Moment hierarchy for the spin-1/2 Heisenberg model on the pendant-spin trillium lattice, J = (1, 1)

Spins 1/2 sit on the infinite trillium lattice with one extra site hanging from every site. Its 3D cell has eight sites (A1 to A4, B1 to B4), and A2(0,0,−1) is A2 shifted by (0,0,−1) cells. Each cell's 16 bonds form two symmetry classes:
class 1, J₁ = 1: A1–A2, A1–A2(0,0,−1), A1–A3, A1–A3(0,1,0), A1–A4, A1–A4(1,0,0), A2–A3, A2–A3(1,0,0), A2–A4(1,0,1), A2–A4(1,−1,1), A3–A4(0,−1,0), A3–A4(0,−1,1) (making a connected net)
class 2, J₂ = 1: A1–B1, A2–B2, A3–B3, A4–B4 (to the pendant sites, making dimers)
H = Σ J Sᵢ·Sⱼ counts each bond once, with ħ = 1. Bound the ground-state energy per site, e.

Bounds and proved ranges are rounded outwards (lower ends down, upper ends up), and a tiny safety margin can shift even round values. Gaps and percentages come from the printed numbers.

Let c₁, c₂ be the means of ⟨S·S⟩ over each class. Then e = 1.5 c₁ + 0.5 c₂. Squares give a first bound. Their four-spin terms cancel by S×S = iS, and an unbonded pair is given its extreme S·S.
Let S be A1's spin, and L₁ the sum over A2, A2(0,0,−1), A3, A3(0,1,0), A4, A4(1,0,0) and L₂ the spin of B1. For U = −2.24 S − 0.2 L₁ − 0.5 L₂ + iS×(0.41 L₁ + L₂) and V = 1.12 + S·(0.41 L₁ + L₂),
  0 ≤ U†·U + V² = 5.0176 + 3.3191 S·L₁ + 6.96 S·L₂ + 0.166075 L₁² + 0.815 L₁·L₂ + L₂².
On average S·L₁ = 6c₁, S·L₂ = c₂, L₁² ≤ 10.5 + 6c₁, L₁·L₂ ≤ 1.5 and L₂² = 0.75, so 20.91105 c₁ + 6.96 c₂ ≥ −698711/80000.
Multiplying by 0.07173 gives e ≥ −0.62649 + R, with the remainder R = 0.00006 c₁ + 0.00076 c₂ (rounded away from zero). Since c₁ ≥ −3/4 and c₂ ≥ −3/4, R ≥ −0.00062. So e ≥ −0.6272.

Any state bounds e from above. These repeat a unit along the given cell vectors, perhaps with commuting or disjoint gates on top, so that interval arithmetic can evaluate them on the infinite lattice.
optimized unit | repeated by | e ≤
24 unentangled spins | (1,0,0) (0,1,0) (0,0,3) | −0.3125 + 10⁻⁶
24 spins with 48 commuting gates exp(−iθSᶻSᶻ), one a bond, in local axes | (1,0,0) (0,1,0) (0,0,3) | −0.4319
one 16-site cluster | (1,0,0) (0,1,1) (0,1,−1) | −0.4337
one 14-site and one 10-site cluster joined by three 4-site gates | (1,0,0) (0,1,0) (0,0,3) | −0.4438

The matrix ⟨P†Q⟩ over any list of operators is positive semidefinite in every state. A ground state averaged over symmetries keeps its energy, so entries can be equated under translations and 24 point operations, and many vanish or coincide by spin symmetries and time reversal. Optimizing over the remaining entries, or moments, is a semidefinite program, whose dual certificate is verified in interval arithmetic. Lists are centred on A1 and B1, with 1 included, and reach is the sum of an operator's sites' distances from the centre, in bonds. For example, with A1, A2, B1 as sites 0 to 2, the matrix's real part, summed over components, includes
P \ Q | S₀ | S₁ | S₂ | iS₀×S₁ | iS₀×S₂
S₀ | 3/4 | c₁ | c₂ | −c₁ | −c₂
S₁ | c₁ | 3/4 | ⟨S₁·S₂⟩ | c₁ | 0
S₂ | c₂ | ⟨S₁·S₂⟩ | 3/4 | 0 | c₂
iS₀×S₁ | −c₁ | c₁ | 0 | 3/8 − (1/2)c₁ | (1/2)⟨S₁·S₂⟩
iS₀×S₂ | −c₂ | 0 | c₂ | (1/2)⟨S₁·S₂⟩ | 3/8 − (1/2)c₂

rung | operators added (how many at each centre) | moments | e ≥ | relative gap to −0.4438 | uncertified c₁, c₂ | seconds
1 | Sᵢ to reach 1 (8+2) | 6 | −0.9376 | 111% | −0.38, −0.75 | <0.1
2 | Sᵢ to reach 2 (38+8) | 39 | −0.9376 | 111% | −0.38, −0.75 | <0.1
3 | Sᵢ·Sⱼ on bonds to reach 4 (67+10) | 154 | −0.6799 | 53% | −0.25, −0.61 | <0.1
4 | Sᵢ×Sⱼ on bonds to reach 4 (67+10) | 382 | −0.5171 | 17% | −0.17, −0.52 | 0.2
5 | rank-2 SᵢSⱼ on bonds to reach 4 (67+10) | 382 | −0.5171 | 17% | −0.17, −0.52 | 0.3
6 | products of spins two steps apart to reach 2 (144+18) | 1320 | −0.5126 | 16% | −0.16, −0.54 | 2
7 | three-spin products to reach 2 (84+0) | 1320 | −0.5091 | 15% | −0.16, −0.55 | 2
8 | Sᵢ×Sⱼ on bonds to reach 5 (157+40) | 2492 | −0.5022 | 13% | −0.15, −0.55 | 8
Rank 2 is the symmetric traceless part of the tensor product, and pairs two steps apart get all three products. Three-spin products live on connected triples, as Sᵢ(Sⱼ·Sₖ) and Sᵢ·(Sⱼ×Sₖ). The levels of a two-arm star require c₁ + c₂ ≥ −1, but rungs 1 and 2 have −1.13 and −1.13. Rung 3 has −0.86.

Starting from rung 7's −0.5091, each group of operators is either dropped or extended by one shell, and the extensions' gains were used to choose rung 8:
operators | e ≥ if dropped | next reach (how many) | moments | e ≥ if extended
Sᵢ | −0.5162 | 3 (110+38) | 1890 | −0.5051
Sᵢ·Sⱼ on bonds | −0.5096 | 5 (157+40) | 1907 | −0.5089
Sᵢ×Sⱼ on bonds | −0.5166 | 5 (157+40) | 2492 | −0.5022
rank-2 SᵢSⱼ on bonds | −0.5091 | 5 (157+40) | 3079 | −0.5091
products of spins two steps apart | −0.5130 | 3 (324+18) | 2744 | −0.5074
three-spin products | −0.5126 | 3 (204+24) | 1320 | −0.5065
Dropping Sᵢ×Sⱼ on bonds costs most, 0.0075 or 11% of that rung's gap. Of the extensions that were run, that of Sᵢ×Sⱼ on bonds gains most, 0.0069 or 11% of that rung's gap. Adding Sᵢ·Sⱼ on bonds gained 0.2577 at first, but only 0.0005 of that is lost by dropping them now.

Rung 8 raises the −0.6272 worked out above to −0.5022, with a separate certificate that isn't printed. So −0.5022 ≤ e ≤ −0.4438, which is 0.1313 to 0.1897 below the unentangled state's −0.3125. Diagonalizing 16 sites with periods (1,1,0) (1,0,1) (0,1,1) gives an uncertified −0.4610. Minimizing and maximizing a mean under rung 7 and e ≤ −0.4438 bounds it too.
symmetry-averaged mean | rung 8, uncertified | best trial state | proved range
c₁ | −0.151 | −0.108 | −0.208 to −0.053
c₂ | −0.550 | −0.564 | −0.728 to −0.264
S·S on A1–B2 (2 steps) | 0.118 | not run | −0.005 to 0.147
S·S on A1–A2(−1,0,0) (2 steps) | 0.016 | not run | −0.083 to 0.103
S·S on A1–B2(−1,0,0) (3 steps) | −0.012 | not run | −0.198 to 0.171
S·S on A1–B2(0,1,0) (3 steps) | −0.015 | not run | −0.243 to 0.197
S·S on A1–B2(1,0,0) (4 steps) | 0.073 | not run | not run

At other values of J₂, rung 7 and a state with commuting gates, its repeating unit and angles chosen afresh for each row, give these bounds, beside the rung's uncertified means:
J₂ | e ≥ | e ≤ | relative gap | c₁ | c₂ | S·S on A1–B2
0.25 | −0.3446 | −0.2838 | 21% | −0.21 | −0.28 | 0.11
0.5 | −0.3880 | −0.3242 | 20% | −0.19 | −0.40 | 0.13
0.75 | −0.4440 | −0.3736 | 19% | −0.17 | −0.49 | 0.13
1.25 | −0.5809 | −0.4990 | 16% | −0.14 | −0.60 | 0.11
1.5 | −0.6578 | −0.5759 | 14% | −0.12 | −0.63 | 0.10
2 | −0.8222 | −0.7499 | 9.6% | −0.10 | −0.68 | 0.08